Two protons and three neutrons in the 0d5/2 shell with an attraction in J = 1 pairs alone: bounds on the lowest I = 1/2, T = 1/2 level

Two protons and three neutrons occupy one j = 5/2 orbit, a finite basis of 12 states. In MeV,
H = −n₁,
where n_J counts the pairs of angular momentum J = 0, …, 5 (isospin 1 for even J, 0 for odd). The lowest level thus has as many J = 1 pairs as its quantum numbers permit. Bound E, the lowest of the two levels with total spin I = 1/2 and isospin T = 1/2.

Bounds are rounded outwards (lower ones down, upper ones up). Gaps and percentages come from the printed numbers.

⟨H⟩ depends only on the mean n_J ≥ 0, so minimizing it under any conditions that every state obeys bounds E from below. There are 5·4/2 = 10 pairs, so E ≥ 10·(−1) = −10. Written as a sum over pairs, T² fixes Y = n₀ + n₂ + n₄ at T(T + 1)/2 + 3·5·3/8 = 6. Likewise I² fixes X = 2 n₁ + 6 n₂ + 12 n₃ + 20 n₄ + 30 n₅ at I(I + 1) + 5·3·j(j + 1) = 3/4 + 525/4 = 132. These sum rules give −3.858, at n₁ = 27/7, n₄ = 6 and n₅ = 1/7.

The square of the rank-k multipole operator (k = 2, …, 5) can't be negative. Recoupled into pairs, it is G_k = 5 + 2 Σ R_k(J) n_J ≥ 0, with R_k(J) = −6(−1)^J{5/2 5/2 J; 5/2 5/2 k} (a 6j symbol). The isovector one (k ≥ 1) is G′_k = 15 + 2 (Σ_(J even) − 3 Σ_(J odd)) R_k(J) n_J ≥ 0. The SO(5) quasi-spin Casimir gives n₀ = [(5 − v)(13 − v)/4 + t(t + 1) − 3/4]/6 at seniority v and reduced isospin t. State counting allows (v, t) = (3, 1/2) and (5, 1/2), with n₀ = 5/6 and 0, so n₀ ≤ 5/6.

Of these 10 inequalities the minimum violates three. Each step imposes the violated one that raises the bound most. Bounds come from the unrounded minima.
1. G′₂ = 15 + (70 n₀ − 138 n₁ + 7 n₂ + 87 n₃ − 35 n₄ − 75 n₅)/35 is −6.51 there. Imposing G′₂ ≥ 0 gives E ≥ −3.071, at n₀ ≈ 0.2649, n₁ ≈ 3.070, n₃ ≈ 0.9297 and n₄ ≈ 5.735. In its place, G₃ (which was −2.8) would give −3.207 and G′₅ (which was −1.8) would give −3.277.
2. G₃ = 5 − (210 n₀ + 66 n₁ − 87 n₂ − 79 n₃ + 95 n₄ − 25 n₅)/105 is −1.95 there. Imposing G₃ ≥ 0 gives E ≥ −2.892, at n₁ ≈ 2.891, n₂ ≈ 0.9071, n₃ ≈ 0.7967, n₄ ≈ 5.093 and n₅ ≈ 0.3119.
Now all 10 hold. The linear program's multipliers give a certificate, in which no term after the first is negative in this sector. Using Σ n_J = 10,
H = −506/175 + (3/7) n₀ + (1/12) G′₂ + (3/20) G₃ + (1/3) (Y − 6) + (9/350) (X − 132) ≥ −506/175.
Leaving out one group at a time, the linear program falls to −3.207 without the G′_k and to −3.071 without the odd-rank G_k, and can spare seniority or the even-rank G_k.

Trial states in this sector bound E from above. One of greatest G₂, with n_J ≈ 0.68, 1.09, 3.04, 1.19, 2.29, 1.72, gives E ≤ −1.087. The best I = 1/2, T = 1/2 vector in 36 determinants (10 ms), with n_J ≈ 0.03, 2.19, 1.53, 1.37, 4.44, 0.44, gives E ≤ −2.185. The best vector's excess of 0.707 MeV over −2.892 comes from the certificate's terms (multiplier times value in the unrounded state), led by (1/12)·4.79 for G′₂ (56%), (3/20)·1.95 for G₃ (41%) and (3/7)·0.0342 for n₀ (2%). The other 1% is rounding.

For O of the form a†a†a† (T1) or a†a†a (T2), the three-body terms of O†O + OO† ≥ 0 cancel, which leaves 25 matrix conditions on the n_J, of size ≤ 6. Step 2 violates eleven, above all T2 at rank 1/2 and isospin 1/2. That one implies −80 n₀ − 116 n₁ + 157 n₂ + 237 n₃ − 63 n₄ + 7 n₅ ≥ 0, where step 2 has −323, and this cut alone gives −2.383. With all 25, a minimum (uncertified) has n_J ≈ 0.00, 2.26, 1.53, 1.30, 4.47, 0.44.
conditions | E ≥ | gap | time
sum rules | −3.858 | 104% | <1 ms
linear program | −2.892 | 44% | 1 ms
+ T1 | −2.788 | 37% | 20 ms
+ T2 | −2.256 | 4.4% | 40 ms
Gaps to the upper bound are shares of the 1.614 MeV of binding below −0.571, the mean energy of all T = 1/2 states. So −2.256 ≤ E ≤ −2.185 MeV, with the lower bound from the T2 row, whose own certificate isn't printed.

Nearby spins have these numbers of levels, two lower bounds and upper bound.
I | levels | linear program | + T1, T2 | E ≤
1/2 | 2 | −2.892 | −2.256 | −2.185
3/2 | 3 | −2.815 | −2.182 | −1.598
5/2 | 4 | −2.686 | −2.048 | −1.557
7/2 | 4 | −2.506 | −1.856 | −1.239
9/2 | 4 | −2.275 | −1.609 | −1.469
11/2 | 3 | −1.992 | −1.307 | −1.151
13/2 | 2 | −1.658 | −0.950 | −0.439
15/2 | 1 | −1.272 | −0.538 | −0.485
The lowest T = 1/2 level lies at or below −2.185. Run on all 9 possible spins, listed or not, the linear program leaves I ≤ 9/2 for it, the least bound among the rest being −1.992 at I = 11/2. Adding T1 and T2 proves that I = 1/2, the least bound among the rest being −2.182 at I = 3/2.